A wire network of eight cells at flux 1/8 per square

· 1 · · ·
2 3 · 4 5
6 6 7 7 5
8 · · · ·

Equal digits mark the unit squares of one cell, and thin wires follow the cells' outlines. With f = 1/8 flux quanta per square, bound the lowest eigenvalue λ of (−i d/ds − a)², where a is the vector potential along a wire and junctions are Kirchhoff. In a superconductor, λ sets the Little–Parks shift of Tc.

Bounds are rounded outwards (lower ones down, upper ones up). Percentages come from the printed bounds.

From the picture's lower left corner, the junctions are at A(1, 3), B(2, 3), C(4, 3), D(0, 2), E(1, 2), F(2, 2), G(3, 2), H(4, 2), I(0, 1), J(1, 1), K(2, 1), L(4, 1). A ring of length P whose flux is δ from an integer costs at least (2πδ/P)². Share out each wire's kinetic energy among rings:

cells enclosed | wires | P | flux | level | share | share×level ≥
1 | AB AB′ | 4 | 1/8 | π²/256 | 2/5 | 0.0154
2 | AD AE DE | 4 | 1/8 | π²/256 | 1/5 | 0.0077
4 | CG CH GH | 4 | 1/8 | π²/256 | 3/10 | 0.0115
5 | CH CL HL | 6 | 1/4 | π²/144 | 1/5 | 0.0137
8 | IJ IJ′ | 4 | 1/8 | π²/256 | 3/5 | 0.0231
1, 3 | AB′ AE BF EF | 6 | 1/4 | π²/144 | 3/10 | 0.0205
4, 5 | CG CL GH HL | 8 | 3/8 | 9π²/1024 | 3/10 | 0.0260
4, 7 | CG CH FG FK HL KL | 8 | 3/8 | 9π²/1024 | 1/5 | 0.0173
5, 7 | CH CL FG FK GH KL | 10 | 1/2 | π²/100 | 1/5 | 0.0197
6, 7 | DE DI EF FG GH HL IJ JK KL | 10 | 1/2 | π²/100 | 1/5 | 0.0197
1, 2, 3 | AB′ AD BF DE EF | 8 | 3/8 | 9π²/1024 | 3/10 | 0.0260
2, 3, 6 | AB AD BF DI FK IJ JK | 8 | 1/2 | π²/64 | 1/10 | 0.0154
2, 6, 8 | AD AE DI EF FK IJ′ JK | 10 | 1/2 | π²/100 | 1/10 | 0.0098
3, 6, 8 | AB AE BF DE DI FK IJ′ JK | 10 | 1/2 | π²/100 | 3/10 | 0.0296
4, 5, 7 | CG CL FG FK KL | 10 | 5/8 | 9π²/1600 | 1/10 | 0.0055
2, 4, 6, 7 | AD AE CG CH DI EF FG HL IJ JK KL | 14 | 3/4 | π²/784 | 1/10 | 0.0012

No wire's shares may exceed 1 in all, and each wire collects share×level from every ring through it. The phase θ is for later.

wire | cells beside it | ℓ | θ = 2πf∫x dy | share used | cost per probability
AB | 1, 3 | 1 | 0 | 4/5 | 0.0154 + 0.0154 + 0.0296 = 0.0604
AB′ | 1 | 3 | −π/4 | 1 | 0.0154 + 0.0205 + 0.0260 = 0.0619
AD | 2 | 2 | 0 | 4/5 | 0.0077 + 0.0260 + 0.0154 + 0.0098 + 0.0012 = 0.0601
AE | 2, 3 | 1 | −π/4 | 1 | 0.0077 + 0.0205 + 0.0098 + 0.0296 + 0.0012 = 0.0688
BF | 3 | 1 | −π/2 | 1 | 0.0205 + 0.0260 + 0.0154 + 0.0296 = 0.0915
CG | 4 | 2 | −3π/4 | 1 | 0.0115 + 0.0260 + 0.0173 + 0.0055 + 0.0012 = 0.0615
CH | 4, 5 | 1 | −π | 1 | 0.0115 + 0.0137 + 0.0173 + 0.0197 + 0.0012 = 0.0634
CL | 5 | 4 | −5π/2 | 4/5 | 0.0137 + 0.0260 + 0.0197 + 0.0055 = 0.0649
DE | 2, 6 | 1 | 0 | 1 | 0.0077 + 0.0197 + 0.0260 + 0.0296 = 0.0830
DI | 6 | 1 | 0 | 4/5 | 0.0197 + 0.0154 + 0.0098 + 0.0296 + 0.0012 = 0.0757
EF | 3, 6 | 1 | 0 | 1 | 0.0205 + 0.0197 + 0.0260 + 0.0098 + 0.0012 = 0.0772
FG | 7 | 1 | 0 | 4/5 | 0.0173 + 0.0197 + 0.0197 + 0.0055 + 0.0012 = 0.0634
FK | 6, 7 | 1 | −π/2 | 1 | 0.0173 + 0.0197 + 0.0154 + 0.0098 + 0.0296 + 0.0055 = 0.0973
GH | 4, 7 | 1 | 0 | 1 | 0.0115 + 0.0260 + 0.0197 + 0.0197 = 0.0769
HL | 5, 7 | 1 | −π | 1 | 0.0137 + 0.0260 + 0.0173 + 0.0197 + 0.0012 = 0.0779
IJ | 6, 8 | 1 | 0 | 1 | 0.0231 + 0.0197 + 0.0154 + 0.0012 = 0.0594
IJ′ | 8 | 3 | π/4 | 1 | 0.0231 + 0.0098 + 0.0296 = 0.0625
JK | 6 | 1 | 0 | 4/5 | 0.0197 + 0.0154 + 0.0098 + 0.0296 + 0.0012 = 0.0757
KL | 7 | 2 | 0 | 4/5 | 0.0173 + 0.0197 + 0.0197 + 0.0055 + 0.0012 = 0.0634

The cheapest wire bounds the whole, so λ ≥ 0.0594, set by IJ. From above, London's trial state has constant modulus. If its phase winds (0, 0, 0, 0, 0, 0, 0, 0) times around the cells, its loop currents 2πj obey Kirchhoff's equations, with lengths as resistances and winding − flux as the source:

4j₁ − j₃ = −1/8
4j₂ − j₃ − j₆ = −1/8
−j₁ − j₂ + 4j₃ − j₆ = −1/8
4j₄ − j₅ − j₇ = −1/8
−j₄ + 6j₅ − j₇ = −1/4
−j₂ − j₃ + 6j₆ − j₇ − j₈ = −1/4
−j₄ − j₅ − j₆ + 6j₇ = −1/4
−j₆ + 4j₈ = −1/8

Thus j ≈ (−0.0527, −0.0754, −0.0860, −0.0675, −0.0661, −0.0907, −0.0791, −0.0539), and Σj×(right side) ≈ 0.1009. Times 4π², over the total length 29, this gives λ ≤ 0.1374. The windings (0, 0, 0, 0, 0, 1, 0, 0) give the next-lowest value, 0.1699.

Solving on each wire gives an exact count. The levels below k² number Σ⌊kℓ/π⌋ plus the negative pivots of the Hermitian matrix with diagonal Σ cot kℓ and off-diagonals −Σexp(iθ)/sin kℓ.

Here every kℓ is below π, so only the pivots count.

k | pivots, A to L | count
0.354 | 7.14, 3.97, 4.03, 6.08, 4.22, 5.42, 4.46, 2.91, 3.08, 1.33, 0.766, 0.0056 | 0
0.3541 | 7.14, 3.96, 4.03, 6.08, 4.22, 5.41, 4.45, 2.90, 3.08, 1.32, 0.756, −0.0059 | 1

The count gives 0.125316 ≤ λ ≤ 0.125387. The rings reach 47% of that upper bound, and London's exceeds it by 9.6%.

The three methods at this and other fields:

flux f | rings' bound, best shares | λ | London's bound | windings
1/12 | 0.0336 | 0.0601 to 0.0602 | 0.0611 | (0, 0, 0, 0, 0, 0, 0, 0)
1/8 | 0.0629 | 0.125316 to 0.125387 | 0.138 | (0, 0, 0, 0, 0, 0, 0, 0)
1/6 | 0.0850 | 0.164 to 0.165 | 0.195 | (0, 0, 0, 0, 0, 1, 0, 0)
1/4 | 0.109 | 0.211 to 0.212 | 0.247 | (0, 0, 0, 0, 1, 1, 0, 0)
1/3 | 0.0699 | 0.194 to 0.195 | 0.287 | (0, 0, 0, 0, 1, 1, 1, 0)
5/12 | 0.0428 | 0.155 to 0.156 | 0.297 | (0, 0, 1, 0, 1, 1, 1, 0)
1/2 | 0.0963 | 0.156 to 0.157 | 0.376 | (0, 0, 1, 0, 1, 1, 1, 1)